A ladder of bounds on the lowest ¹A₁, ³E and ³A₁ levels of H₅³⁺ (square pyramid, R = 2 bohr)

Two electrons move in the continuum around fixed nuclei: H(1) is the apex of a square pyramid with every edge R, and H(2), H(3), H(4) and H(5) go round its base, where R = 2. In atomic units Ĥ = h₁ + h₂ + 1/r₁₂, with h = −∇²/2 − 1/r_H(1) − 1/r_H(2) − 1/r_H(3) − 1/r_H(4) − 1/r_H(5). Energies omit the nuclear repulsion, 8·1/2 + 2·1/2.828 ≈ 4.707. The point group is C4v, with H(1) at (0, 0, 1.13) and H(2) at (1.41, 0, −0.28) and the others placed by symmetry. In each of the sectors ¹A₁ (totally symmetric), ³E (transforming like x) and ³A₁, the levels are E₀ ≤ E₁ ≤ …, with each multiplet counted once. Enclose E₀.

Bounds are rounded outwards (lower ones and ρ down, upper ones up). Percentage gaps come from the printed numbers.

The simplest bound unites the centres. With the hydrogen-like g_A = −∇²/2 − 5/r_A, h = (1/5)g_H(1) + (1/5)g_H(2) + (1/5)g_H(3) + (1/5)g_H(4) + (1/5)g_H(5), so dropping the repulsion and filling each g's shells gives at least −25 for singlets (1s²) and −15.625 for triplets (1s 2s). The states of h below −0.57 are counted by the eigenvalues above 1 of its Birman–Schwinger kernel. Expanding that in 1425 Sturmians, with a bound on the rest, shows that eigenvalue number 30 is at most 0.96, so there are only 29: 9×a₁ + 7×e + 3×b₁ + 3×b₂. Gaussian orbitals |i⟩ approximate those, and 2×a₁ + b₁ + e + b₂ more allow for correlation. Bounds on their residuals prove h ≥ Σ eᵢ|i⟩⟨i| − 0.57(1 − P), where P projects on all 35. These are the main ones used below, with their radius about the centre of charge, their mean inverse distance from each kind of centre (which shows where they sit) and their e:

orbital | √⟨r²⟩ | ⟨1/r_H(1)⟩ | ⟨1/r_H(2)⟩ | e
1a₁ | 1.40 | 0.82 | 0.67 | −2.8119
1e | 1.82 | 0.52 | 0.67 | −2.1204
2a₁ | 1.81 | 1.00 | 0.53 | −1.9694
3a₁ | 2.7 | 0.48 | 0.43 | −1.3823
4a₁ | 2.7 | 0.46 | 0.42 | −1.2466
2e | 2.7 | 0.48 | 0.41 | −1.2105
3e | 3.7 | 0.31 | 0.35 | −1.0368
5a₁ | 3.8 | 0.43 | 0.31 | −0.9930

¹A₁ has 11·12/2 (a₁⊗a₁) + 8·9/2 (e⊗e) + 4·5/2 (b₁⊗b₁) + 4·5/2 (b₂⊗b₂) = 122 configurations. ³E has 11·8 (a₁⊗e) + 8·4 (e⊗b₁) + 8·4 (e⊗b₂) = 152 configurations. ³A₁ has 11·10/2 (a₁⊗a₁) + 8·7/2 (e⊗e) + 4·3/2 (b₁⊗b₁) + 4·3/2 (b₂⊗b₂) = 95 configurations. Without repulsion a configuration has its bare energy, the sum of its e. A state with an electron outside P is only known to lie above −2.8119 − 0.57 = −3.3819, a ceiling on every bound from these orbitals. Bazley's projection restores part of the repulsion: by Cauchy–Schwarz, 1/r₁₂ is at least the operator that is (Q r₁₂ Q)⁻¹ on a set Q of configurations and 0 elsewhere, so that replacement lowers every level.

Alone in Q, a configuration is lifted by 1/⟨r₁₂⟩, which is less than its true ⟨1/r₁₂⟩, while the others stay at their bare energies. The lowest few are:

sector | configuration | bare | ⟨r₁₂⟩ | bare + 1/⟨r₁₂⟩ | ⟨1/r₁₂⟩
¹A₁ | (1a₁)² | −2.8119 − 2.8119 = −5.6238 | 1.820 | −5.07 | 0.701
¹A₁ | 1a₁ 2a₁ | −2.8119 − 1.9694 = −4.7813 | 1.844 | −4.24 | 0.717
¹A₁ | (1e)² | −2.1204 − 2.1204 = −4.2408 | 2.290 | −3.80 | 0.636
¹A₁ | 1a₁ 3a₁ | −2.8119 − 1.3823 = −4.1942 | 2.770 | −3.83 | 0.509
³E | 1a₁ 1e | −2.8119 − 2.1204 = −4.9323 | 2.454 | −4.52 | 0.461
³E | 1e 2a₁ | −2.1204 − 1.9694 = −4.0898 | 2.490 | −3.69 | 0.458
³E | 1a₁ 2e | −2.8119 − 1.2105 = −4.0224 | 2.843 | −3.67 | 0.408
³E | 1a₁ 3e | −2.8119 − 1.0368 = −3.8487 | 3.726 | −3.58 | 0.317
³A₁ | 1a₁ 2a₁ | −2.8119 − 1.9694 = −4.7813 | 2.374 | −4.36 | 0.479
³A₁ | 1a₁ 3a₁ | −2.8119 − 1.3823 = −4.1942 | 2.882 | −3.85 | 0.403
³A₁ | 1a₁ 4a₁ | −2.8119 − 1.2466 = −4.0585 | 2.886 | −3.71 | 0.403
³A₁ | 1a₁ 5a₁ | −2.8119 − 0.9930 = −3.8049 | 3.746 | −3.54 | 0.318

With Q made of all configurations of the lowest orbitals (49 s in all), each sector's first two levels are bounded as follows:

orbitals | size of Q in ¹A₁ | E₀ ≥ | E₁ ≥ | size of Q in ³E | E₀ ≥ | E₁ ≥ | size of Q in ³A₁ | E₀ ≥ | E₁ ≥
1 | 1 | −5.0745 | −4.7813 | 0 | −4.9323 | −4.0898 | 0 | −4.7813 | −4.1942
3 | 2 | −5.0564 | −4.7813 | 1 | −4.5248 | −4.0898 | 0 | −4.7813 | −4.1942
4 | 4 | −5.0481 | −4.2324 | 2 | −4.5245 | −4.0224 | 1 | −4.3601 | −4.1942
5 | 5 | −5.0470 | −4.2324 | 3 | −4.5214 | −4.0224 | 1 | −4.3601 | −4.1942
7 | 9 | −5.0330 | −4.2289 | 5 | −4.5107 | −4.0224 | 3 | −4.3556 | −4.0585
12 | 18 | −5.0287 | −4.2153 | 18 | −4.5050 | −3.6792 | 9 | −4.3456 | −3.8423
17 | 35 | −5.0239 | −4.2046 | 36 | −4.5027 | −3.6742 | 22 | −4.3398 | −3.8348
29 | 85 | −5.0218 | −4.1979 | 105 | −4.5007 | −3.6690 | 63 | −4.3367 | −3.8324
31 | 99 | −5.0151 | −4.1977 | 119 | −4.4981 | −3.6690 | 75 | −4.3342 | −3.8279
35 | 122 | −5.0124 | −4.1903 | 152 | −4.4966 | −3.6646 | 95 | −4.3309 | −3.8271

For a normalized ψ of K symmetrized correlated Gaussians, λ = ⟨Ĥ⟩ is an upper bound and r = (Ĥ − λ)ψ is the residual. If λ < ρ ≤ E₁, then (Ĥ − E₀)(Ĥ − ρ) ≥ 0, which gives Temple's E₀ ≥ λ − ‖r‖²/(ρ − λ). Even with half its kinetic energy, h is certified to stay above −3.4. So with T the electrons' kinetic energy and any s > 0, Ĥ + c ≥ (T + s)/2 for c = 6.8 + s/2. Dividing the product by Ĥ + c discounts the residual's short wavelengths, and gives the weighted bound E₀ ≥ λ − μ(ρ + c)/(ρ − λ) for a certified μ ≥ 2⟨r|(T + s)⁻¹|r⟩. Both norms are rounded up far enough to cover the rounding of λ.

¹A₁ has ρ = −4.191, s = 1 and c = 7.3:

K | λ | ‖r‖² | μ | Temple's bound | weighted bound | seconds
2 | −4.937 | 0.889 | 0.110 | −6.13 | −5.396 | 0.3
4 | −4.970 | 0.760 | 0.0478 | −5.946 | −5.161 | 0.6
8 | −4.9871 | 0.357 | 0.0104 | −5.436 | −5.0278 | 1.4
16 | −4.99095 | 0.199 | 0.00208 | −5.240 | −4.99904 | 3.9
32 | −4.99164 | 0.0870 | 0.000354 | −5.101 | −4.99302 | 9.8
64 | −4.991757 | 0.0433 | 4.38×10⁻⁵ | −5.0459 | −4.991928 | 33
128 | −4.9917712 | 0.0194 | 5.95×10⁻⁶ | −5.0160 | −4.9917944 | 120

In the last row ρ − λ = 0.8007712, so the weighted bound subtracts 5.95×10⁻⁶·3.109/0.8007712 ≤ 0.0000232.

³E has ρ = −3.665, s = 1 and c = 7.3:

K | λ | ‖r‖² | μ | Temple's bound | weighted bound | seconds
2 | −4.427 | 0.864 | 0.104 | −5.57 | −4.924 | 0.2
4 | −4.459 | 0.831 | 0.0591 | −5.51 | −4.730 | 0.4
8 | −4.4795 | 0.413 | 0.0166 | −4.987 | −4.5536 | 0.8
16 | −4.4855 | 0.293 | 0.00490 | −4.843 | −4.5073 | 1.8
32 | −4.48720 | 0.149 | 0.000932 | −4.669 | −4.49133 | 5.4
64 | −4.487522 | 0.0671 | 0.000145 | −4.5692 | −4.488163 | 19
128 | −4.487567 | 0.0210 | 3.28×10⁻⁵ | −4.5131 | −4.487712 | 51

In the last row ρ − λ = 0.822567, so the weighted bound subtracts 3.28×10⁻⁵·3.635/0.822567 ≤ 0.000145.

³A₁ has ρ = −3.828, s = 1 and c = 7.3:

K | λ | ‖r‖² | μ | Temple's bound | weighted bound | seconds
2 | −4.248 | 0.947 | 0.131 | −6.51 | −5.331 | 0.3
4 | −4.290 | 0.708 | 0.0571 | −5.83 | −4.720 | 0.6
8 | −4.313 | 0.432 | 0.0151 | −5.204 | −4.422 | 1.5
16 | −4.3188 | 0.241 | 0.00354 | −4.810 | −4.3439 | 3.6
32 | −4.32006 | 0.109 | 0.000649 | −4.542 | −4.32464 | 10
64 | −4.320278 | 0.0620 | 0.000122 | −4.447 | −4.321139 | 32
128 | −4.320318 | 0.0247 | 2.04×10⁻⁵ | −4.3705 | −4.320462 | 110

In the last row ρ − λ = 0.492318, so the weighted bound subtracts 2.04×10⁻⁵·3.472/0.492318 ≤ 0.000144.

Here are the lower bounds together. In brackets is each one's gap to the best upper bound, relative to the ionization energy (the ion's ground energy, from a separate trial function, less this level's upper bound: −2.811 + 4.991 = 2.180 for ¹A₁, −2.811 + 4.487 = 1.676 for ³E, −2.811 + 4.320 = 1.509 for ³A₁).

method | ¹A₁ | ³E | ³A₁
united centres | −25 (918%) | −15.625 (665%) | −15.625 (749%)
bare | −5.6238 (29%) | −4.9323 (27%) | −4.7813 (31%)
Bazley, one configuration | −5.0745 (3.8%) | −4.5248 (2.2%) | −4.3601 (2.6%)
Bazley, 35 orbitals | −5.0124 (0.95%) | −4.4966 (0.54%) | −4.3309 (0.70%)
Temple | −5.0160 (1.1%) | −4.5131 (1.5%) | −4.3705 (3.3%)
weighted | −4.9917944 (0.0011%) | −4.487712 (0.0087%) | −4.320462 (0.0095%)
E₀ ∈ | [−4.9917944, −4.9917712] | [−4.487712, −4.487567] | [−4.320462, −4.320318]

³E − ¹A₁ is in [0.5040592, 0.5042274], and the first row whose bound on ³E proves that order is "bare". ³A₁ − ¹A₁ is in [0.6713092, 0.6714764], and the first row whose bound on ³A₁ proves that order is "bare". Adding at least 4.707 for the centres puts ¹A₁ above −0.285, at least 0.715 above separated ground-state H + H + H⁺ + H⁺ + H⁺ (−1/2 − 1/2 = −1). Adding at least 4.707 for the centres puts ³E above 0.219, at least 1.219 above separated ground-state H + H + H⁺ + H⁺ + H⁺. The lowest triplet is ³E, as the same methods give ³A₁ ≥ −4.320462, ³B₁ ≥ −3.9455, ³A₂ ≥ −3.8038 and at least −3.6877 in every other sector. The last trial functions have these means, which are not bounds (Σ runs over the electrons, and equivalent centres are averaged):

state | kinetic energy | r₁₂ | 1/r₁₂ | Σ1/r_H(1) | Σ1/r_H(2)
¹A₁ | 1.222 | 2.12 | 0.573 | 1.530 | 1.314
³E | 1.619 | 2.63 | 0.427 | 1.287 | 1.312
³A₁ | 1.630 | 2.56 | 0.441 | 1.739 | 1.163